Lower bounds from smaller clusters, for an exciton on a neutral donor with hole mass 1 and electron mass 20

Four point charges move in continuous three-dimensional space, with H = Σ pᵢ²/2mᵢ + Σᵢ<ⱼ qᵢqⱼ/rᵢⱼ and ħ = 1. Particles 1 to 4 have charges +1, −1, −1, +1 and masses ∞, 20, 20, 1. E is the bottom of the spectrum, with identical particles symmetric in space. Labels such as 12 name groups of particles. Bound E by splitting H.

Bounds are rounded outwards (lower ones down, upper ones up). Gaps, and percentages of them, come from the printed numbers.

If H is split into pieces, E is at least the sum of their ground energies. An attraction −g/r with kinetic energy νk²/2, where the momentum k is conjugate to the separation, has the ground energy −g²/(2ν). An isolated pair has ν = 1/mᵢ + 1/mⱼ:
attracting pairs | g | ν | energy alone
12, 13 | 1 | 0.05 | −10
24, 34 | 1 | 1.05 | −10/21

Drop the repulsions (14, 23) and divide each particle's kinetic energy equally among its attractions. Rounded down, the pairs get ν₁₂ = ν₁₃ = 0.025; ν₂₄ = ν₃₄ = 0.525, so E ≥ −½[2 × 1/0.025 + 2 × 1/0.525] ≥ −41.905. Better, particle 2 gives all to 12; 3 gives all to 13; 4 gives 0.5 to 24 and 0.5 to 34. Then ν₁₂ = ν₁₃ = 0.05; ν₂₄ = ν₃₄ = 0.5, and E ≥ −½[2 × 1/0.05 + 2 × 1/0.5] = −22.000. Letting each k mix in the other particles' momenta was found to gain under 2%.

A triple can also keep part of a repulsion. Each takes a positive part of the kinetic form, which fixes its three ν (rounded here, with their shares of the isolated values; the rest of each is spent in triples that lack that pair). Its energy is at least inf (hφ)/φ for its Hamiltonian h and any φ > 0 (Barta). Here log φ is a polynomial of 255 terms in compactified distances, and Bernstein expansions verify the infimum. With optimized shares:
123: potential −0.91/r₁₂ − 0.91/r₁₃ + 1/r₂₃, with ν₁₂ = 0.04422 (88%), ν₁₃ = 0.04422 (88%), ν₂₃ = 0.08836 (88%). Its pair 12 alone would have −9.363, and the triple is above −9.4521.
124 (and likewise 134): potential −0.09/r₁₂ − 1/r₂₄ + 0.5/r₁₄, with ν₁₂ = 0.005783 (12%), ν₂₄ = 0.525415 (50%), ν₁₄ = 0.497617 (50%). Its pair 24 alone would have −0.9516, and the triple is above −1.0758.
No attraction goes to 234. So E ≥ −9.4521 − 2 × 1.0758 ≥ −11.604.

Alternatively, keep all six forces. At each distance R of its nuclei, a hydrogen molecule's electrons lie above the clamped curve W(R), which includes 1/R and is bounded below separately. Let −ε(s) be the resulting lower bound on the nuclear motion sk²/2 + W, so that ε(0) = 1.1746. Let 2 and 3 play the molecule's electrons, with an inverse mass of at least a = 0.05, and keep only the relative motion of 1 and 4, whose inverse masses, rounded down, add up to ν = 1. Scaling gives s = ν/a ≥ 20, and E ≥ −ε/a = −1.0118/0.05 ≥ −20.236. The value ε = 1.0118 isn't set by the well, but is all that is proved about W beyond R = 170.

From above, 200 correlated Gaussians give E ≤ −11.043, in ball arithmetic. Relative to that energy:
pieces | E ≥ | gap | seconds
pairs, equal shares | −41.905 | 279% | –
pairs, tuned shares | −22.000 | 99% | –
triples | −11.604 | 5.1% | 57
one hydrogen molecule | −20.236 | 83% | –
Thus −11.604 ≤ E ≤ −11.043, from the row for triples. Triples close 95% of the gap that pairs leave.

The rest is uncertified. The triples' own trial energies add up to −11.268, so up to about 60% of their gap comes from bounding them, and the rest from the splitting. With the repulsions dropped, the best triples would give about −21.8. In the Gaussian state the repulsion is 0.958 (14) and 6.24 (23), or 66% of the pairs' gap of 10.957. Each triple's mean in that state exceeds its bound. The last column is the loss, relative to |E|, of the best splitting without that triple and its copies.
triple | mean | excess, over all copies | loss without it
123 | −9.3127 | 0.1394 | 80%
124 (×2) | −0.8652 | 0.4212 | 10%

The relaxations' optimal ⟨1/r⟩, beside the Gaussian state's:
pairs | coupling | triples' optimum | Gaussians
12, 13 | −1 | 13 | 13.7
14 | +1 | 0.80 | 0.958
23 | +1 | 5.0 | 6.24
24, 34 | −1 | 1.2 | 0.961